Effective mass along ∇y from the ground state's density, in a rectangular lattice with plane group pm

In the infinite continuum, H = −∇² + (∇²√ρ)/√ρ has ground state √ρ, where

ρ = 1 + 0.3 C₁ − 0.3 C₂ + 0.4 C₃
C₁ = cos x
C₂ = cos y
C₃ = cos x sin y

The coordinates are the phases of the reciprocal basis vectors, in which ∇² = ∂x² + 1.5∂y². For small k along ∇y the lowest band is φ|k|². Bound φ = m/m*, which is also a mean-field condensate's superfluid fraction at this density.

Bounds are rounded outwards (lower ones down, upper ones up). Percentages come from the printed numbers.

For periodic u, the state √ρ exp(iκ(y + u)) has energy κ²J, where J = ⟨ρ|∇(y + u)|²⟩ is a mean over the cell. The best u is exact to order κ², so φ = min J/1.5. Subdividing the cell proves 0.19 ≤ ρ ≤ 1.81, so φ ≥ 0.19. By Cauchy–Schwarz, any conserved current also gives a lower bound. A uniform one gives φ ≥ 1/⟨1/ρ⟩ ≥ 0.82, and straight streamlines (Leggett) the mean of each line's harmonic mean, φ ≥ 0.90. At fixed y, ρ averages to 1 − 0.3 cos y, so the best u(y) gives the harmonic mean of that, φ ≤ 0.954.

Any u has a residual r = ∇·ρ∇(y + u), and correcting it would lower J by exactly ⟨r (−∇·ρ∇)⁻¹ r⟩. Replacing ρ there by its extremes puts the minimum between J − R/0.19 and J − R/1.81, where R = ⟨r (−∇²)⁻¹ r⟩. These nine waves are needed, with −∇²f = tf:

wave | t | mean square
f₁ = sin y | 1.5 | 1/2
f₂ = cos x cos y | 2.5 | 1/4
f₃ = cos x | 1 | 1/2
f₄ = cos y | 1.5 | 1/2
f₅ = cos x sin y | 2.5 | 1/4
f₆ = cos 2x cos y | 5.5 | 1/4
f₇ = sin 2y | 6 | 1/2
f₈ = cos x cos 2y | 7 | 1/4
f₉ = cos 2x sin 2y | 10 | 1/4

∇y·∇C₁ = 0, ∇y·∇C₂ = −1.5 f₁ and ∇y·∇C₃ = 1.5 f₂. So u = 0 has r = 0.45 f₁ + 0.6 f₂ and R = 0.45²×(1/2)/1.5 + 0.6²×(1/4)/2.5 ≈ 0.1035, giving 0.636 ≤ φ ≤ 0.962, which gains nothing from below. Next vary u in f₁ and f₂.

−∇·(C₁∇f₁) = (3/2) f₅
−∇·(C₂∇f₁) = (3/2) f₇
−∇·(C₃∇f₁) = −(3/2) f₈
−∇·(C₁∇f₂) = (3/4) f₄ + (7/4) f₆
−∇·(C₂∇f₂) = (1/2) f₃ + 2 f₈
−∇·(C₃∇f₂) = (3/4) f₇ + (5/4) f₉

With coefficients c₁ and c₂, J = 1.5 − 0.45 c₁ − 0.3 c₂ + 0.75 c₁² + 0.625 c₂². Near its minimum, u = 0.3 f₁ + 0.24 f₂ has J ≈ 1.3965 and
r = 0.036 f₃ − 0.054 f₄ − 0.135 f₅ − 0.126 f₆ + 0.063 f₇ + 0.324 f₈ − 0.12 f₉.
Then R ≈ 0.00860 (its largest parts being 44% from f₈, 21% from f₅ and 11% from f₄), so 0.900 ≤ φ ≤ 0.928. The best u has the symmetry of ∇y·∇ρ, and all such waves up to a cutoff give:

symmetrized waves in u | J/1.5 ≤ | φ ≥ | φ ≤ | width/(1 − φ) | time
5 with t ≤ 2.5 | 0.929 | 0.908 | 0.927 | 25% | 0.8 ms
13 with t ≤ 9 | 0.9246 | 0.9206 | 0.9242 | 4.7% | 0.7 ms
30 with t ≤ 22 | 0.92355 | 0.92327 | 0.92352 | 0.33% | 1 ms
69 with t ≤ 49.5 | 0.9234611 | 0.9234556 | 0.9234605 | 0.0064% | 1 ms
154 with t ≤ 113.5 | 0.92345919 | 0.92345916 | 0.92345919 | 3.9×10⁻⁵% | 7 ms

So 1.08288488 ≤ m*/m ≤ 1.08288493. Second order in ρ − 1 gives 1 − 0.1035/1.5, which is provably too high, by about 9.9% of 1 − φ. Along ∇x, φ lies in [0.9323, 0.9324], so that direction is lighter.

Changing the modulation gives:

ρ | second order | certified φ
1 + 0.15 C₁ − 0.15 C₂ + 0.2 C₃ | 0.9828 | [0.9823, 0.9824]
1 − 0.3 C₂ + 0.4 C₃ | 0.9310 | [0.9272, 0.9273]
1 + 0.3 C₁ + 0.4 C₃ | 0.9760 | [0.9739, 0.9740]
1 + 0.3 C₁ − 0.3 C₂ | 0.9550 | [0.9524, 0.9525]